Particular solutions in a convex pentagon

The vertices are A(0, 0), B(5, 0), C(6, 2), D(3, 3) and E(0, 2), anticlockwise. Enclose the lowest eigenvalues of the continuum −∇² with hard walls.

Bounds are rounded outwards (lower ones down, upper ones up), and the relative error ε is rounded up.

In polar coordinates about a corner, with θ = 0 on the next side and continuous across the polygon, write [ν] = J_ν(1.3r) sin νθ. If ν is a multiple of 180°/angle, this vanishes on both adjacent sides. The sum u of the terms below solves −∇²u = 1.3²u exactly, and is fitted to be small on the walls. Every fit starts from an accurate finite-element estimate of the level.

corner | angle | terms | r, θ at (3, 1.5) | value there
A | 90° | 0.65[2] − 3.17[4] − 2.28[6] | 3.354, 26.6° | −0.931
B | 116.57° | 1.23[1.544] + 1.14[3.088] + 0.88[4.633] | 2.500, 79.7° | 0.114
C | 81.87° | 1.33[2.199] − 1.02[4.397] | 3.041, 27.9° | 0.305
D | 143.13° | 1.95[1.258] − 1.65[2.515] + 1.55[3.773] + 0.18[5.030] | 1.500, 71.6° | 0.989
E | 108.43° | 2.33[1.660] + 0.08[3.320] + 1.18[4.980] | 3.041, 80.5° | 0.521

side | u at its midpoint, corner by corner | proved bound on its size along the side
AB | 0.2608 − 0.5425 + 0.2852 = 0.0035 | 0.0094
BC | −0.9486 + 1.0373 − 0.0851 = 0.0036 | 0.0085
CD | −0.9074 + 0.7963 + 0.1101 = −0.0010 | 0.014
DE | 0.9006 − 0.4804 − 0.4068 = 0.0134 | 0.014
EA | 0.1672 − 0.2653 + 0.1036 = 0.0055 | 0.0063

On the disc of radius 1.4 about (3, 1.5), the angular mean of u is 0.998 J₀(1.3r), whose square integrates to 0.998²π×1.4²(J₀² + J₁²), with J₀ = 0.328 and J₁ = 0.582 at the rim. So ‖u‖ ≥ 1.65. Then ε = (wall maximum)√area/‖u‖ ≤ 0.014√14/1.65 ≤ 0.032, and Moler–Payne puts a level between 1.3²/(1 ± ε), in [1.63, 1.75]. It is λ₁, since finite elements prove λ₂ ≥ 2.87. Longer sums, with the wavenumber refitted, give:

terms | relative error ε | lower | upper | time
16 | 0.030 | 1.65 | 1.76 | 0.2 s
24 | 0.00044 | 1.6995 | 1.7011 | 0.2 s
32 | 2.8×10⁻⁶ | 1.7002549 | 1.7002646 | 0.3 s
40 | 7.3×10⁻⁷ | 1.7002585 | 1.7002610 | 0.3 s

With one corner left out and all 32 terms placed at the others, ε is 0.035 without D (ν = 1.258), 0.0080 without B (ν = 1.544), 0.0039 without E (ν = 1.660), 0.00055 without C (ν = 2.199) and 8.9×10⁻⁵ without A (ν = 2).

Higher levels are enclosed in the same way, and numbered by finite-element bounds on their neighbours.

level | the one before ≤ | the next ≥ | ε, 40 terms | enclosure
2 | 1.71 | 4.42 | 2.0×10⁻⁶ | 2.891200 to 2.891213
3 | 2.90 | 5.61 | 3.4×10⁻⁵ | 4.47518 to 4.47550
4 | 4.48 | 6.58 | 8.1×10⁻⁵ | 5.69121 to 5.69214